Partition function of an Ising antiferromagnet on a 3×3 square grid

Spins σ = ±1 on sites a to i have H = −ΣJσσ′ over 12 bonds.
J = −1: ab, ad, bc, be, cf, de, dg, ef, eh, fi, gh, hi
Bound ln Z at kT = 2.

Bounds are rounded outwards (lower ones down, upper ones up), and the gaps between them come from the printed numbers.

As a trial state, keep only the tree ad, be, cf, de, dg, ef, eh, hi. Correlations multiply along it, with t = tanh(1/2) = 0.4621, so the other bonds' J⟨σσ⟩ are: ab via de, t³; bc via ef, t³; fi via eh, t³; gh via de, t³. Gibbs–Bogoliubov adds (4t³)/T to 9 ln 2 + 8 ln cosh(1/2), so ln Z ≥ 7.396. Retuning the tree's correlations gives 7.586, with eh moving most, to −0.76.

If a random tree contains each bond with probability ρ, then H is the mean of tree models with couplings J/ρ, and convexity bounds ln Z from above. With the two trees
ab, ad, bc, cf, dg, eh, fi, gh
ab, bc, be, de, ef, eh, gh, hi
equally likely, ln Z ≤ 9 ln 2 + 4 ln cosh(1/2) + 4 ln cosh(1) ≤ 8.454. Over all 192 spanning trees, ρ is the effective resistance: 7/12 on be, de, ef, eh; 17/24 on ab, ad, bc, cf, dg, fi, gh, hi. That gives 8.316.

Any n sites can hold Σρ ≤ n − 1, and within that limit the best ρ evens out |J|/ρ. The densest part is the whole graph, with Σ|J| = 12 for eight tree bonds. So ln Z ≤ 9 ln 2 + 8 ln cosh(3/4) ≤ 8.305, whatever the signs.

Splitting Z by the relative signs of some spins merges them into one, which feels the sum of their fields. Each line bounds one branch's ln Z with its own best ρ, after any constant ΣJσσ′/T among the merged spins.
a = e: field −2b − 2d − f − h; 8 ln 2 + 2 ln cosh(1) + 5 ln cosh(4/5) ≤ 7.8666
a = −e: field f + h; 8 ln 2 + 3 ln cosh(2/3) + 4 ln cosh(1/2) ≤ 6.6481
a = e = i: field −2b − 2d − 2f − 2h; 7 ln 2 + 6 ln cosh(1) ≤ 7.4548
a = e = −i: field −2b − 2d; 7 ln 2 + 2 ln cosh(1) + 4 ln cosh(1/2) ≤ 6.2001
a = −e = i: field 0; 7 ln 2 + 4 ln cosh(1/2) ≤ 5.3325
a = −e = −i: field 2f + 2h; 7 ln 2 + 2 ln cosh(1) + 4 ln cosh(1/2) ≤ 6.2001
a = e = i = c: field −3b − 2d − 3f − 2h; 6 ln 2 + 2 ln cosh(3/2) + 3 ln cosh(1) ≤ 7.1712
a = e = i = −c: field −b − 2d − f − 2h; 6 ln 2 + 3 ln cosh(1) + 2 ln cosh(1/2) ≤ 5.7005
a = e = −i = c: field −3b − 2d − f; 6 ln 2 + ln cosh(3/2) + ln cosh(1) + 3 ln cosh(1/2) ≤ 5.8085
a = e = −i = −c: field −b − 2d + f; 6 ln 2 + ln cosh(1) + 4 ln cosh(1/2) ≤ 5.0732
a = −e = i = c: field −b − f; 6 ln 2 + 4 ln cosh(1/2) ≤ 4.6394
a = −e = i = −c: field b + f; 6 ln 2 + 4 ln cosh(1/2) ≤ 4.6394
a = −e = −i = c: field −b + f + 2h; 6 ln 2 + ln cosh(1) + 4 ln cosh(1/2) ≤ 5.0732
a = −e = −i = −c: field b + 3f + 2h; 6 ln 2 + ln cosh(3/2) + ln cosh(1) + 3 ln cosh(1/2) ≤ 5.8085
The table sums Z over these branches and those of further splits, giving each its own retuned tree for the lower bound. The spins are picked greedily for the upper bound, in an untimed search. Gaps are relative to ln Z − 9 ln 2, which by enumeration is 1.654.
spins merged | ln Z ≥ | ln Z ≤ | gap | time
ae | 7.725 | 8.126 | 24% | 0.06 s
aei | 7.842 | 7.980 | 8.3% | 0.04 s
aeic | 7.866 | 7.935 | 4.2% | 0.07 s
aeicg | 7.891 | 7.892 | 0.060% | 0.03 s

Of four rings of 4 bonds, none is frustrated. Enumeration gives the levels −12 (×2), −8 (×8), −6 (×32), −4 (×46), … and ln Z = 7.892. Bethe's choice ρ = 1 gives 7.680, which the bounds already show to be too low. At other temperatures, without branching, ln Z is bounded as follows.
T | tree ≥ | exact | reweighted ≤
8 | 6.30 | 6.33 | 6.38
4 | 6.50 | 6.62 | 6.79
1 | 12.77 | 12.81 | 13.09
1/2 | 24.69 | 24.69 | 24.72